Model of an ion on sidebands of two modes with a Kerr term: which of two sectors lies lower

A doublet (σz = ±1, σ₊ = σ₋† = |↑⟩⟨↓|) couples to untruncated oscillators a and b. In units of a's quantum,
H = a†a + b†b + 0.5σz + 0.02a†²a² + 0.1(a²σ₊ + a†²σ₋) + (b†σ₊ + bσ₋).
E₁ is the lowest energy among the states that H connects to |0,0,↑⟩ (no quanta in a, none in b), and E₂ the same for |0,1,↓⟩. Enclose E₂ − E₁.

Bounds are rounded outwards (lower ones down, upper ones up), and pivots are rounded down. Gaps come from the printed numbers.

First sector. bσ₋ annihilates |0,0,↑⟩, and a†²σ₋ and b†σ₊ alternately generate |0,0,↑⟩, |2,0,↓⟩, |2,1,↑⟩, |4,1,↓⟩, |4,2,↑⟩, …. In this chain d(n) = ⟨n|H|n⟩ and β(n) = ⟨n−1|H|n⟩², counting sites from 0.
|2j,j,↑⟩: d(2j) = 2j + j + 0.5 + 0.02(2j)(2j−1) = 0.08j² + 2.96j + 0.5, β(2j) = j.
|2j+2,j,↓⟩: d(2j+1) = (2j+2) + j − 0.5 + 0.02(2j+2)(2j+1) = 0.08j² + 3.12j + 1.54, β(2j+1) = 0.01(2j+2)(2j+1).
Thus d = 0.5, 1.54, 3.54, 4.74, 6.74, 8.1, 10.1, 11.62, … and β = 0, 0.02, 1, 0.12, 2, 0.3, 3, 0.56, ….

Second sector. a²σ₊ annihilates |0,1,↓⟩, and b†σ₊ and a†²σ₋ alternately generate |0,1,↓⟩, |0,2,↑⟩, |2,2,↓⟩, |2,3,↑⟩, |4,3,↓⟩, ….
|2j,j+1,↓⟩: d(2j) = 2j + (j+1) − 0.5 + 0.02(2j)(2j−1) = 0.08j² + 2.96j + 0.5, β(2j) = 0.01(2j)(2j−1).
|2j,j+2,↑⟩: d(2j+1) = 2j + (j+2) + 0.5 + 0.02(2j)(2j−1) = 0.08j² + 2.96j + 2.5, β(2j+1) = j+2.
Thus d = 0.5, 2.5, 3.54, 5.54, 6.74, 8.74, 10.1, 12.1, … and β = 0, 2, 0.02, 3, 0.12, 4, 0.3, 5, ….

In the second sector, ψ = (50, −26, 1) has Σψ² = 3177 and Σdψ² = 1250 + 1690 + 3.54 = 2943.54, and the links subtract 2(1300√2 + 26√0.02) ≥ 3684.3, so ⟨H⟩ ≤ (2943.54 − 3684.3)/3177 ≤ −0.233. For any weight q > 0, a link can lower the energy by at most qψ(n)² + (β/q)ψ(n−1)², by a completed square. So H ≥ diag R, with R(n) = d(n) − q(n) − β(n+1)/q(n+1) and q(0) = 0. In the first sector, q(2j) = 2.5j and q(2j+1) = 0.8(2j+2) give
R(2j) = 0.08j² + 2.96j + 0.5 − 2.5j − 0.0125(2j+1) = 0.08j² + 0.435j + 0.4875,
R(2j+1) = 0.08j² + 3.12j + 1.54 − 0.8(2j+2) − 0.4 = 0.08j² + 1.52j − 0.46.
Beyond site 3, R(n) ≥ R(4) = 1.6775 ≥ x = 0.471, so there the pivots of H − x, eliminated inwards by p(n) = d(n) − x − β(n+1)/p(n+1), are at least q(n). From q(4) = 5, rounding down:
p(3): 4.269 − 2/5 → 3.869
p(2): 3.069 − 0.12/3.869 → 3.037
p(1): 1.069 − 1/3.037 → 0.739
p(0): 0.029 − 0.02/0.739 → 0.001
All are positive, so E₁ ≥ 0.471 > −0.233 ≥ E₂.

Conversely, for E₁, ψ = (20, −4, 1) has Σψ² = 417 and Σdψ² = 200 + 24.64 + 3.54 = 228.18, and the links subtract 2(80√0.02 + 4√1) ≥ 30.62, so ⟨H⟩ ≤ (228.18 − 30.62)/417 ≤ 0.474. For E₂, q(2j) = 1.25(2j) and q(2j+1) = 1.25(j+2) give
R(2j) = 0.08j² + 2.96j + 0.5 − 1.25(2j) − 0.8 = 0.08j² + 0.46j − 0.3,
R(2j+1) = 0.08j² + 2.96j + 2.5 − 1.25(j+2) − 0.008(2j+1) = 0.08j² + 1.694j − 0.008.
Beyond site 3, R(n) ≥ R(4) = 0.94 ≥ x = −0.235, and from q(4) = 5:
p(3): 5.775 − 0.12/5 → 5.751
p(2): 3.775 − 3/5.751 → 3.253
p(1): 2.735 − 0.02/3.253 → 2.728
p(0): 0.735 − 2/2.728 → 0.001
Hence 0.704 ≤ E₁ − E₂ ≤ 0.474 + 0.235 = 0.709.

With more digits, and the two gaps' sum relative to the splitting of about 0.706:
last site kept | E₁ | E₂ | both gaps/splitting | decided | time
1 | [0.470, 0.482] | [−0.2338, −0.2320] | 0.020 | yes | 9 ms
2 | [0.47286, 0.47301] | [−0.23348, −0.23317] | 6.5e-4 | yes | 7 ms
3 | [0.472890, 0.472902] | [−0.23335247, −0.23335160] | 1.8e-5 | yes | 7 ms
So −0.706255 ≤ E₂ − E₁ ≤ −0.706241 from the last row, against 0 without the coupling. The last row's upper states have ⟨a†a⟩ ≈ 0.0783, ⟨b†b⟩ ≈ 0.00385 and ⟨σz⟩ ≈ 0.929, against ⟨a†a⟩ ≈ 8.72e-4, ⟨b†b⟩ ≈ 1.21 and ⟨σz⟩ ≈ −0.576 (uncertified).

With the couplings scaled by λ:
λ | E₂ − E₁
0.25 | [−0.0595, −0.0594]
0.5 | [−0.220, −0.219]
0.75 | [−0.446, −0.445]
1 | [−0.707, −0.706]
1.25 | [−0.980, −0.979]
1.5 | [−1.25, −1.24]
2 | [−1.63, −1.62]